A particle in a polyiamond of 14 triangles

▲A ▼B ▲C ·· ·· ·· ··
·· ▲D ▼E ▲F ▼G ▲H ▼I
▲J ▼K ▲L ▼M ·· ▼N ··

These equilateral triangles of side 1 are joined along their common edges. Bound the lowest eigenvalue λ₁ of the continuum −∇² with hard walls. Which corners limit the accuracy?

Bounds are rounded outwards (lower ones down, upper ones up), and the tabulated levels μ are rounded down. Gaps come from the printed bounds.

The area is 7√3/2, so Faber–Krahn gives λ₁ ≥ 2.997. Along the three lattice directions, chord lengths ℓ are at most (3, 3, 3) in E; (3, 3, 2) in C, D and F; (3, 2, 2) in G, H, K and M. Each chord costs at least π²/ℓ², |∇ψ|² is 2/3 of the three squared derivatives' sum, and no triangle, listed or not, has a smaller Σ1/ℓ² than the first, so λ₁ ≥ (2π²/3)(1/9 + 1/9 + 1/9) ≥ 2.193.

Crouzeix–Raviart functions are linear on each triangle and match only at edge midpoints. Their lowest level μ obeys μu = 16u − 4s, where s sums u over the other edges of an edge's two triangles. By Collatz–Wielandt, the largest s/u for any positive u on the 14 inner edges bounds μ from below:

edge | u | s | s/u ≤
AB | 7 | 19 | 2.715
BC | 19 | 7 + 47 = 54 | 2.843
CE | 47 | 19 + 51 + 67 = 137 | 2.915
DE | 51 | 47 + 35 + 67 = 149 | 2.922
DK | 35 | 51 + 22 + 29 = 102 | 2.915
EF | 67 | 47 + 51 + 49 + 49 = 196 | 2.926
FG | 49 | 67 + 49 + 27 = 143 | 2.919
FM | 49 | 67 + 49 + 27 = 143 | 2.919
GH | 27 | 49 + 15 + 15 = 79 | 2.926
HI | 15 | 27 + 15 = 42 | 2.800
HN | 15 | 27 + 15 = 42 | 2.800
JK | 22 | 35 + 29 = 64 | 2.910
KL | 29 | 35 + 22 + 27 = 84 | 2.897
LM | 27 | 49 + 29 = 78 | 2.889

So μ ≥ 16 − 4×79/27 = 116/27, from GH. Liu's bound 1/λ₁ ≤ 1/μ + (0.1893h)² allows for what such functions miss on triangles of side h. With h = 1 it gives λ₁ ≥ 3.723. From above, take a continuous piecewise linear ψ with these values on the lattice with h = 1/2, where dots lie on the wall:

     ·   ·   ·
   ·   0   2   ·
 ·   ·   ·   7   ·   ·   ·   ·   ·
       ·  13  14   7   2   1   ·
     ·  12  18  12   ·   1   ·
   ·   6  11  10   ·   ·   ·
 ·   ·   ·   ·   ·       ·

With Σψ² = 1342 and Σψψ′ = 2706 over neighbouring pairs, λ₁ ≤ 32(4026 − 2706)/(4026 + 2706) ≤ 6.275. On finer meshes, the same two methods give:

h | edges | μ | lower | upper | gap/upper | time
1/2 | 70 | 5.090 | 4.868 | 6.264 | 22% | 6 ms
1/4 | 308 | 5.3559 | 5.292 | 5.732 | 7.7% | 10 ms
1/8 | 1288 | 5.449 | 5.432 | 5.579 | 2.6% | 20 ms
1/16 | 5264 | 5.4829 | 5.478 | 5.530 | 0.94% | 0.2 s (also bounding λ₂ to λ₅)

The finest mesh also proves λ₂ ≥ ρ = 10.7. For a normalized trial state u of energy Λ < ρ and a field σ with div σ = −Λu, let η² = ∫|σ − ∇u|². Lehmann–Goerisch gives 1/λ₁ ≤ 1/Λ + ρη²/(Λ²(ρ − Λ)).

degree | triangles | η² | lower | upper Λ | gap/upper | time
2 | 56 | 0.081 | 5.40 | 5.57 | 3.1% | 7 ms
4 | 56 | 0.0184 | 5.477 | 5.5156 | 0.70% | 10 ms
2 | 124, graded | 0.0172 | 5.484 | 5.5201 | 0.65% | 10 ms
4 | 192, graded | 9.3×10⁻⁵ | 5.50383 | 5.50403 | 0.0036% | 20 ms

At a corner of angle θ, ψ grows as r to the power 180°/θ. With degree 4 and no grading, the small triangles that touch singular corners hold these shares of η²:

corner shared by | angle | exponent | share
FGHMN | 300° | 3/5 | 41.0%
ABCDE | 300° | 3/5 | 39.2%
CEFG | 240° | 3/4 | 19.3%
LM | 120° | 3/2 | 0.2%
the other two together | – | – | <0.1%

The rest of the mesh holds 0.3%.